One electron on the bare nuclei of C₂H₂Cl₂ (SMILES C=C(Cl)Cl)

The 6 nuclei of C₂H₂Cl₂ are fixed by this idealized Z-matrix, in bohr and degrees:
C1
C2 C1 2.5
Cl3 C2 3.25 C1 121
Cl4 C2 3.25 C1 121 Cl3 180
H5 C1 2.05 C2 121 Cl3 0
H6 C1 2.05 C2 121 Cl3 180
One nonrelativistic electron in ℝ³ has H = −½Δ − Σ Zᵢ/rᵢ in atomic units. We enclose the deepest levels of this ion, C₂H₂Cl₂⁴⁷⁺.

Bounds are rounded outwards (lower ones down, upper ones up). Percentages come from the printed numbers.

Near a nucleus Z, the other 5 attract by Φ + U₁ + U₂ + …, where the multipole Uₗ has the angular mean square (Mₗrˡ)²/(2l+1), so M₁ is the field. Its 1s level should be near e = −Z²/2 − Φ. Distances are shown rounded, but all sums use them unrounded.
Cl3 and Cl4: Φ = 6/5.02 + 6/3.25 + 17/5.57 + 1/5.33 + 1/6.93 ≈ 6.425, so e ≈ −150.925. The fields at Cl3, 0.57 from C2, 0.55 from Cl4, 0.24 from C1, 0.035 from H5 and 1 more, combine to M₁ = 1.30; M₂ = 0.277 and M₃ = 0.065.

Cutting space into disjoint balls and their exterior, with Neumann conditions, lowers every level. For a nucleus alone in a ball of radius d, the slopes of hydrogen's regular s and p solutions at Zd give floors, in units of Z²: Cl (d = 0.9) has its first two levels above −0.501×289 and −0.126×289; C (d = 0.7) has no level under −0.522×36; H (d = 0.6) has no level under −2.557. In Cl3's ball the others attract by at most Σ Z/(distance − 0.9) ≈ 6/4.12 + 6/2.35 + 17/4.67 + 1/4.43 + 1/6.03, which rounds up to 8.1. The exterior's potential is harmonic, so it is lowest on some ball's surface. For each ball, here are that attraction, the floors under its first two levels, and the floor under the potential on its surface.
ball | others | first | second | surface
C1 | 12.7 | −31.5 | – | −21.3
C2 | 17.3 | −36.1 | – | −25.9
Cl3, Cl4 | 8.1 | −152.9 | −44.6 | −27.0
H5 (the worst H) | 12.6 | −15.2 | – | −14.3
So at most 2 levels lie under ρ = −44.6, set by Cl3's second level, and the ground energy is at least −152.9, against −1152 for the united atom. The balls tried give no ρ a full hartree above the 1s levels of C, so those aren't enclosed.

With that count, Temple's lower bound lies about σ²/(−44.6 − e) under the energy of a trial function with variance σ². A plain 1s has σ² ≈ M₁²/Z² + 9M₂²/2Z⁴ + 45M₃²/Z⁶. The factor 1 + Σ Uₗ(1/(lZ²) + r/((l+1)Z)), over l ≤ L, cancels those multipoles and gains about 9M₁²/4Z⁴ + 15M₂²/2Z⁶ + 525M₃²/8Z⁸.
Cl3 and Cl4: σ² ≈ 1.30²/289 + 0.277²/18560 + 0.065²/536390 ≈ 0.0059, and with every remainder bounded it is at most 0.0059, costing 0.0059/106 = 5.6×10⁻⁵. Polarizing gains 4.6×10⁻⁵ + 2.4×10⁻⁸ + 4.0×10⁻¹¹, and leaves σ² ≤ 4.5×10⁻⁶, 2.4×10⁻⁸, 1.6×10⁻⁸ for L = 1, 2, 3.

Lehmann's method treats the 2 functions together: if (H−λ)(H−ρ) is negative on the span of m of them, m levels lie between λ and ρ. Terms between sites are bounded by Cauchy–Schwarz. This and Ritz's upper bounds take 0.2 s of interval arithmetic. The table has each level's enclosure without polarization, its widths before rounding as L grows, and the best enclosure.
level | near | L=0 | widths at L=1, 2, 3 | best | width/Φ
1 | Cl3/Cl4 | [−150.925039, −150.924983] | 4×10⁻⁸, 2×10⁻¹⁰, 1×10⁻¹⁰ | [−150.925029334, −150.925029333] | 2×10⁻⁸%
2 | Cl3/Cl4 | [−150.925039, −150.924983] | 4×10⁻⁸, 2×10⁻¹⁰, 1×10⁻¹⁰ | [−150.925029334, −150.925029333] | 2×10⁻⁸%

Cl3 and Cl4, 5.57 apart, have an element of H − e of at most 5×10⁻¹⁷ between their functions. Levels 1 and 2 aren't resolved, and differ by at most 1.0×10⁻⁹. The balls' −152.9 was 1.3% too low.